Exactly solvable pieces for the SU(3) Heisenberg model on a modulated triangular lattice, J = (1, 1, 1/2, 2/3)

SU(3) spins, each with three colours, sit on an infinite triangular lattice with a periodic pattern of couplings. Its 2D cell has two sites (A, B), and A(1,0) is A shifted by (1,0) cells. Each cell's six bonds form four symmetry classes:
class 1, J₁ = 1: A–A(1,0) (making chains)
class 2, J₂ = 1: A–B(−1,0), A–B(0,1) (making chains)
class 3, J₃ = 1/2: B–B(1,0) (making chains)
class 4, J₄ = 2/3: A–B, A–B(−1,1) (making chains)
H = Σ J Pᵢⱼ counts each bond once, and Pᵢⱼ swaps two sites' colours. Bound the ground-state energy per site, e.

Decimal bounds are rounded outwards (lower ones down, upper ones up). Gaps and percentages come from the printed numbers.

Let pₖ be the mean of ⟨P⟩ over class k. The classes have 1/2, 1, 1/2 and 1 bonds per site, so e = (1/2)p₁ + p₂ + (1/4)p₃ + (2/3)p₄. An operator inequality on a small piece, averaged over its symmetry copies, constrains p₁, p₂, p₃ and p₄ in any state. Minimizing e under such constraints gives a lower bound. A piece's sites are numbered as listed. The sum C of all swaps within a set equals Σ (column − row) over the boxes of its Young diagram, which has at most three rows, and subsets' diagrams combine by the Littlewood–Richardson rule. Diagrams are given by row lengths, in the order of the C terms.

Single bonds allow −1 ≤ p₁, p₂, p₃, p₄ ≤ 1, so e ≥ −29/12, with the optimum p = (−1, −1, −1, −1).

Stars.
(a) On the four-arm star {A, B, B(−1,0), B(0,1), B(−1,1)}, P₁₂+P₁₃+P₁₄+P₁₅ = C(1…5) − C(2…5) has minimum −2, at [2,2,1] [2,2] (C = −2, 0) and [3,1,1] [3,1] (C = 0, 2), and next −1, at [4,1] [4] (C = 5, 6). Its bonds 1–3, 1–4 (class 2) and 1–2, 1–5 (class 4) give 2p₂ + 2p₄ ≥ −2, which the last optimum's −4 violates.
(b) The four-arm star {A, A(1,0), A(−1,0), B(−1,0), B(0,1)} has the levels of (a). Its bonds 1–2, 1–3 (class 1) and 1–4, 1–5 (class 2) give 2p₁ + 2p₂ ≥ −2, which the last optimum's −4 violates.
(c) The four-arm star {B, A(1,0), A(0,−1), B(1,0), B(−1,0)} has the levels of (a). Its bonds 1–2, 1–3 (class 2) and 1–4, 1–5 (class 3) give 2p₂ + 2p₃ ≥ −2, which the last optimum's −4 violates.
(d) On the six-arm star {A, B, A(1,0), A(−1,0), B(−1,0), B(0,1), B(−1,1)}, P₁₂+P₁₃+P₁₄+P₁₅+P₁₆+P₁₇ = C(1…7) − C(2…7) has minimum −2, at [3,3,1] [3,3] (C = 1, 3), [4,2,1] [4,2] (C = 3, 5) and [5,1,1] [5,1] (C = 7, 9), and next −1. Its bonds 1–3, 1–4 (class 1), 1–5, 1–6 (class 2) and 1–2, 1–7 (class 4) give 2p₁ + 2p₂ + 2p₄ ≥ −2, which the last optimum's −6 violates.
By (a), (b), (c) and (d), e = (1/8)(2p₂ + 2p₄) + (1/24)(2p₁ + 2p₂) + (1/8)(2p₂ + 2p₃) + (5/24)(2p₁ + 2p₂ + 2p₄) ≥ −1/4 − 1/12 − 1/4 − 5/12 = −1, now at p = (0, −1, 0, 0).

Simplices gain nothing, as p = (0, −1, 0, 0) still satisfies both inequalities kept for these pieces: p₂ + p₃ + p₄ ≥ −3, from equal weights on the triangle {A, B, B(−1,0)}; and p₁ + p₂ + p₄ ≥ −3, from equal weights on the triangle {A, B, A(1,0)}.

Complete multipartite pieces.
(e) On the square {A, B, A(1,0), B(−1,0)} (opposite corners first), P₁₃+P₁₄+P₂₃+P₂₄ = C(1…4) − C(3,4) − C(1,2) has minimum −2, at [2,1,1] [2] [1,1] (C = −2, 1, −1) and [2,2] [2] [2] (C = 0, 1, 1), up to swapping like groups of sites, and next 0, for example at [2,1,1] [1,1] [1,1] (C = −2, −1, −1). Its bonds 1–3 (class 1), 1–4, 2–3 (class 2) and 2–4 (class 3) give p₁ + 2p₂ + p₃ ≥ −2, which the last optimum's −2 just meets.
They gain nothing, as p = (0, −1, 0, 0) still satisfies all 3 inequalities kept for these pieces. The others are 2p₂ + 2p₄ ≥ −2, from equal weights on the square {A, A(1,0), B, B(0,1)} (opposite corners first); and p₁ + p₃ + 2p₄ ≥ −2, from equal weights on the square {A, B(1,0), B, A(1,0)} (opposite corners first).

Pieces with weighted inner bonds gain nothing, as p = (0, −1, 0, 0) still satisfies all 96 inequalities kept for these pieces, which aren't listed here.

Trial states give upper bounds.
A group of n sites, antisymmetrized in n colours, has P = −1 inside. Between groups of n and m sites with s colours in common, ⟨P⟩ = s/(nm).
Colour {A, B(0,1)} with 1,2, {A(1,0)} with 3, {B(1,0), A(2,0)} with 1,2 and {B(2,0)} with 3, and repeat by (3,0) and (0,1). Then p₁ = (2 × 0 + 1/2)/3 = 1/6, p₂ = (2 × (−1) + 4 × 0)/6 = −1/3, p₃ = (2 × 0 + 1/2)/3 = 1/6 and p₄ = (4 × 0 + 2 × 1/2)/6 = 1/6, so e ≤ −7/72 < −0.0972.
Colour {A, A(1,0), B(0,1)} with 1,2,3 and {B, A(0,−1), B(−1,0)} with 1,2,3, and repeat by (2,1) and (1,−1). Then p₁ = (−1 + 2 × 1/3)/3 = −1/9, p₂ = (2 × (−1) + 4 × 1/3)/6 = −1/9, p₃ = (−1 + 2 × 1/3)/3 = −1/9 and p₄ = (2 × (−1) + 4 × 1/3)/6 = −1/9, so e ≤ −29/108 < −0.2685.
Random colours have e = 29/36, and the second state gains 29/27 on that.

Each row keeps the pieces above it, except in the last column. Gaps run from the exact fractions above to the −29/108 of the second state, relative to that gain.
pieces added | inequalities kept for these pieces (the strongest for each left side) | e ≥ | gap | e ≥ from these and single bonds
single bonds | 8 | −2.4167 | 200% | −2.4167
stars | 27 | −1.0000 | 68% | −1.0000
simplices | 2 | −1.0000 | 68% | −2.4167
complete multipartite pieces | 3 | −1.0000 | 68% | −1.3334
pieces with weighted inner bonds | 96 | −1.0000 | 68% | −1.2834
The last column also rests on:
  p₁ + 4p₂ + 3p₃ + p₄ ≥ −5, from weights 3 (2–3, 2–4) and 1 (1–2, 1–3, 1–4) on the braced square {A, B, A(1,0), B(−1,0)}
  3p₁ + 4p₂ + p₃ + p₄ ≥ −5, from weights 3 (2–3, 2–4) and 1 (1–2, 1–3, 1–4) on the braced square {B, A, A(1,0), B(−1,0)}
  2p₁ + 3p₂ + 3p₄ ≥ −4, from weights 2 (3–4, 3–5) and 1 (1–2, 1–3, 1–4, 1–5) on the 5-site piece {A, A(−1,0), A(1,0), B, B(0,1)}
  for complete multipartite pieces, e = (1/4)p₁ + (5/24)(p₁ + 2p₂ + p₃) + (7/24)(2p₂ + 2p₄) + (1/24)(p₁ + p₃ + 2p₄) ≥ −1/4 − 5/12 − 7/12 − 1/12 = −4/3
  for pieces with weighted inner bonds, e = (7/120)p₂ + (19/240)(p₁ + 4p₂ + 3p₃ + p₄) + (1/80)(3p₁ + 4p₂ + p₃ + p₄) + (23/120)(2p₁ + 3p₂ + 3p₄) ≥ −7/120 − 19/48 − 1/16 − 23/30 = −77/60
Of the inequalities kept in all rows together, 116 aren't printed above, as no bound in the table needs them.

So −1.0000 ≤ e ≤ −0.2685. The second state leaves slack 14/9 in (a), 14/9 in (b), 14/9 in (c) and 4/3 in (d). Multiplied by 1/8, 1/24, 1/8 and 5/24, that is 27%, 9%, 27% and 38% of the gap of 79/108 (101% in all, owing to rounding).

With unweighted pieces alone, the bound depends on the number of colours as follows:
colours | inequalities that decide | e ≥
2 | 2p₂ ≥ −1 (two-arm star); 2p₁ + 2p₂ ≥ −1 (four-arm star); p₂ + p₃ + p₄ ≥ 0 (triangle); p₁ + p₂ + p₄ ≥ 0 (triangle) | −1/6
3 | 2p₂ + 2p₄ ≥ −2 (four-arm star); 2p₁ + 2p₂ ≥ −2 (four-arm star); 2p₂ + 2p₃ ≥ −2 (four-arm star); 2p₁ + 2p₂ + 2p₄ ≥ −2 (six-arm star) | −1
4 | p₂ ≥ −1 (bond); 2p₂ + 2p₃ ≥ −3 (four-arm star); 2p₁ + 2p₂ + 2p₄ ≥ −3 (six-arm star); 2p₂ + 2p₃ + 2p₄ ≥ −3 (six-arm star) | −11/8
5 | p₂ ≥ −1 (bond); p₃ ≥ −1 (bond); 2p₁ + 2p₂ + 2p₄ ≥ −4 (six-arm star); 2p₂ + 2p₃ + 2p₄ ≥ −4 (six-arm star) | −7/4
6 | p₂ ≥ −1 (bond); p₃ ≥ −1 (bond); 2p₁ + 2p₂ + 2p₄ ≥ −5 (six-arm star); 2p₂ + 2p₃ + 2p₄ ≥ −5 (six-arm star) | −25/12
8 | p₁ ≥ −1 (bond); p₂ ≥ −1 (bond); p₃ ≥ −1 (bond); p₄ ≥ −1 (bond) | −29/12